Is there a complete gap above band 2 of a rectangular lattice with plane group p2mg?

An atom in the infinite continuum has H = −∇² + V with

V = −2 cos y + 4 sin x sin y.

The coordinates are the phases bᵢ·r of the cell's reciprocal basis, so ∇² = ∂x² + 2∂y², with energies in units of ħ²b₁²/2m. Reciprocal vectors G = (h, j) have integer entries, and |G|² = h² + 2j². Bound Δ = min E₃(k) − max E₂(k), over the whole Brillouin zone of the primitive cell.

Bounds are rounded outwards (lower ones down, upper ones up), and squared distances are rounded up. Percentages and bounds on Δ come from the printed numbers, unless marked “before rounding” or “by slope”.

Term by term V ≥ −(2×1 + 4×1) = −6, and subdividing the cell proves V ≥ v = −4.48. Treated as separate oscillators (uncertified), the wells give Δ ≈ 2.7.

well at (in units of π) | per primitive cell | V | curvatures κ | quanta √(2κ) | lowest level
(3/2, 0.35) | 2 | −4.47 | 3.58, 8.94 | 2.68, 4.23 | −1.02

Symmetry and time reversal leave 1/4 of the zone, a quadrilateral with corners Γ = (0, 0), X = (1/2, 0), Y = (0, 1/2) and S = (1/2, 1/2), where |k|² ≤ 3/4. Plane waves up to a cutoff give upper bounds. On the rest H(k) ≥ d(G) = (|G| − |k|max)² − 4.48. If every d exceeds 0.6, subtracting Σ V|G⟩⟨G|V/(d − 0.6) over them (Schur) gives a lower matrix, whose levels below 0.6 are lower bounds at every k. Where a coarse search puts the edges, the two matrices give:

G² up to | waves | least d | E₂ at Γ | E₃ at Γ
4 | 11 | (√6 − 0.866)² − 4.48 ≈ −2.0 | ≤ −0.89, no lower bound | ≤ 0.27, no lower bound
11 | 27 | (√12 − 0.866)² − 4.48 ≈ 2.3 | [−1.39, −1.21] | [−0.34, −0.01]
22 | 51 | (√24 − 0.866)² − 4.48 ≈ 11.8 | [−1.23158, −1.23138] | [−0.05305, −0.05268]
44 | 101 | (√48 − 0.866)² − 4.48 ≈ 32.3 | [−1.23149, −1.23147] | [−0.05287, −0.05286]

With 101 waves, the symmetry points and corners show that Δ ≤ −0.05 + 1.24 = 1.19:

k | levels for V = 0 | lower bands, roughly | E₂ | E₃
Γ | 0, 1 (×2) | −1.6 | [−1.24, −1.23] | [−0.06, −0.05]
X | 1/4 (×2), 9/4 (×6) | −1.5 | [−1.48, −1.47] | [0.51, 0.52]
Y | 1/2 (×2), 3/2 (×4) | −1.6 | [−1.26, −1.25] | [0.01, 0.02]
S | 3/4 (×4) | −1.5 | [−1.46, −1.45] | [0.45, 0.46]

In between, use that H(k) − |k|² is affine in k. Cut the domain into six cells and freeze the two lowest states of each centre. Their top Ritz value is at least E₂ and convex in k, so the corners prove E₂ ≤ −1.12:

corners | top Ritz value there
Γ, (0, 1/4), (1/4, 1/4) | −1.14, −1.20, −1.24
Γ, (1/4, 0), (1/4, 1/4) | −1.15, −1.28, −1.24
(0, 1/4), Y, (1/4, 1/4) | −1.20, −1.17, −1.24
(1/4, 0), X, (1/4, 1/4) | −1.29, −1.42, −1.24
(1/4, 1/4), Y, S | −1.25, −1.12, −1.35
(1/4, 1/4), X, S | −1.28, −1.32, −1.29

For E₃, cut the domain afresh, and in each cell add to the lower matrix a large multiple of the projector on the centre's two lowest states. That has rank two, so the least eigenvalue μ is still at most E₃. For any point c, μ − |k − c|² is concave in k, so its least value at the corners bounds the whole cell. With rounded entries this gives E₃ ≥ −0.12:

corners | μ there | c | squared distance to c | least difference
Γ, (0, 1/4), (1/4, 1/4) | −0.07, −0.04, 0.07 | (0, 0.1) | 0.02, 0.05, 0.11 | −0.09
Γ, (1/4, 0), (1/4, 1/4) | −0.12, 0.10, 0.11 | Γ | 0, 0.07, 0.19 | −0.12
(0, 1/4), Y, (1/4, 1/4) | −0.04, −0.01, 0.06 | (0, 0.34) | 0.02, 0.06, 0.08 | −0.07
(1/4, 0), X, (1/4, 1/4) | 0.10, 0.48, 0.11 | (0.25, 0.12) | 0.03, 0.10, 0.04 | 0.07
(1/4, 1/4), Y, S | 0.12, −0.10, 0.36 | Y | 0.19, 0, 0.25 | −0.10
(1/4, 1/4), X, S | 0.10, 0.47, 0.38 | (1/4, 1/4) | 0, 0.19, 0.19 | 0.10

Conversely, E₂ ≥ −1.2314801 at Γ and E₃ ≤ −0.0528663 there too, so Δ ≤ 1.1786138. The slack is the distance to that, as a share of its size. Now bisect the worst cell repeatedly, each half keeping its parent's bound if that is better. Here the corner values and distances aren't rounded. For comparison, the last column uses only that √(E + 4.48) has slope at most 1 in k, with at least as many cells.

cells | max E₂ ≤ | min E₃ ≥ | Δ ≥ | slack | time | Δ ≥, by slope
2 + 2 | −0.92 | −0.25 | 0.67 | 43% | 17 ms | −2.58
6 + 6 | −1.12 | −0.12 | 1.00 | 15% | 69 ms | −0.76
24 + 24 | −1.221 | −0.054 | 1.167 | 0.99% | 0.3 s | 0.19
100 + 100 | −1.2314778 | −0.0528667 | 1.1786111 | 0.00023% | 1.1 s | 0.75

So 1.1786111 ≤ Δ ≤ 1.1786138, and the gap is complete. Before rounding, the cutoff's uncertainty in the two levels behind the upper bound makes up 18% of this interval. Discarding the cells whose bounds rule them out puts the maximum within 0.056 of Γ and the minimum within 0.0028 of Γ, up to symmetry. The oscillator estimate is about 2.3 times the gap.

The same proof at other depths gives:

V scaled by | max E₂ | min E₃ | Δ
0.25 | [0.72, 0.73] | [0.91, 0.92] | [0.18, 0.20]
0.5 | [0.15, 0.16] | [0.68, 0.69] | [0.52, 0.54]
0.75 | [−0.52, −0.50] | [0.34, 0.35] | [0.84, 0.87]
1 | [−1.2314801, −1.2314778] | [−0.0528667, −0.0528663] | [1.1786111, 1.1786138]